Barta's bound for the Heisenberg model on a 10-site fragment of the body-centred cubic lattice

For 10 spins 1/2, H = Σ Sᵢ·Sⱼ over 16 bonds: 1–6, 1–7, 2–6, 2–8, 3–6, 3–7, 3–8, 3–9, 4–7, 4–9, 5–8, 5–9, 6–10, 7–10, 8–10, 9–10. Bound the lowest energy E with total Sᶻ = 1, and the step from E to the lowest energy with Sᶻ = 2.

Bounds are rounded outwards (lower ones down, upper ones up) unless marked “about”. Errors and the step's range come from the printed bounds.

Rotating the sublattice {6,7,8,9} by π about z (Marshall) makes every exchange element −1/2, so E ≥ min Hψ/ψ for any ψ > 0 on the 210 configurations with 4 spins down. By Lieb–Mattis the ground state has spin (6 − 4)/2 = 1, so E is its energy. If a counts antiparallel bonds, ψ = 1 has Hψ/ψ = 4 − a. As a is at most 16 and averages 16×2×4×6/(10×9) = 128/15, −12 ≤ E ≤ −4.533.

Take ψ = tᵃ with t = 1.27. Exchanging an antiparallel bond's spins adds −½t^(the change in a) to the diagonal energy. The worst configuration at each a:
a | configurations | down spins of the worst | Hψ/ψ
16 | 1 | {6,7,8,9} | −4 − ½(8t⁻⁴ + 8t⁻⁶) ≥ −6.491
12 | 14 | {4,6,7,8} | −2 − ½(t⁴ + 4t⁻² + 7t⁻⁴) ≥ −5.887
10 | 56 | {3,6,7,8} | −1 − ½(t⁶ + 2 + 7t⁻²) ≥ −6.268
8 | 107 | {3,7,8,10} | −½(8t²) ≥ −6.452
6 | 32 | {1,2,4,6} | 1 − ½(3t⁴ + 2t² + 1) ≥ −5.016
So E ≥ −6.491. Raising t worsens the row a = 8, and lowering it a = 16. Numerically, those values of a hold 13% and 37% of the true state's weight.

For comparison, H is the sum of the stars of 4 bonds around {6,7,8,9}, with the minima −(4 + 2)/4, so E ≥ −4×1.5 = −6.

The eigenvector certifies −5.79874 ≤ E ≤ −5.79873. Barta's and Rayleigh's bounds, each optimized, with parameters counted after symmetry and errors relative to that upper end:
  tᵃ (1 parameter): −6.473 (12%) and −5.512 (4.9%)
  a factor per bond and site (4 parameters): −6.046 (4.3%) and −5.729 (1.2%)
  + pairs at distance 2 (8 parameters): −5.959 (2.8%) and −5.759 (0.69%)
  + all pairs (8 parameters): −5.959 (2.8%) and −5.759 (0.69%)
Rayleigh's best t is about 1.360, and at its unrounded value Barta's bound is about −7.4.

With 3 spins down, such functions give [−4.541, −4.3995]. So by them alone the step lies between −4.541 + 5.759 = 1.218 and −4.3995 + 5.959 = 1.5595. That sector's eigenvector certifies [−4.40506, −4.40505], and the two eigenvectors narrow the difference to [1.39367, 1.39369].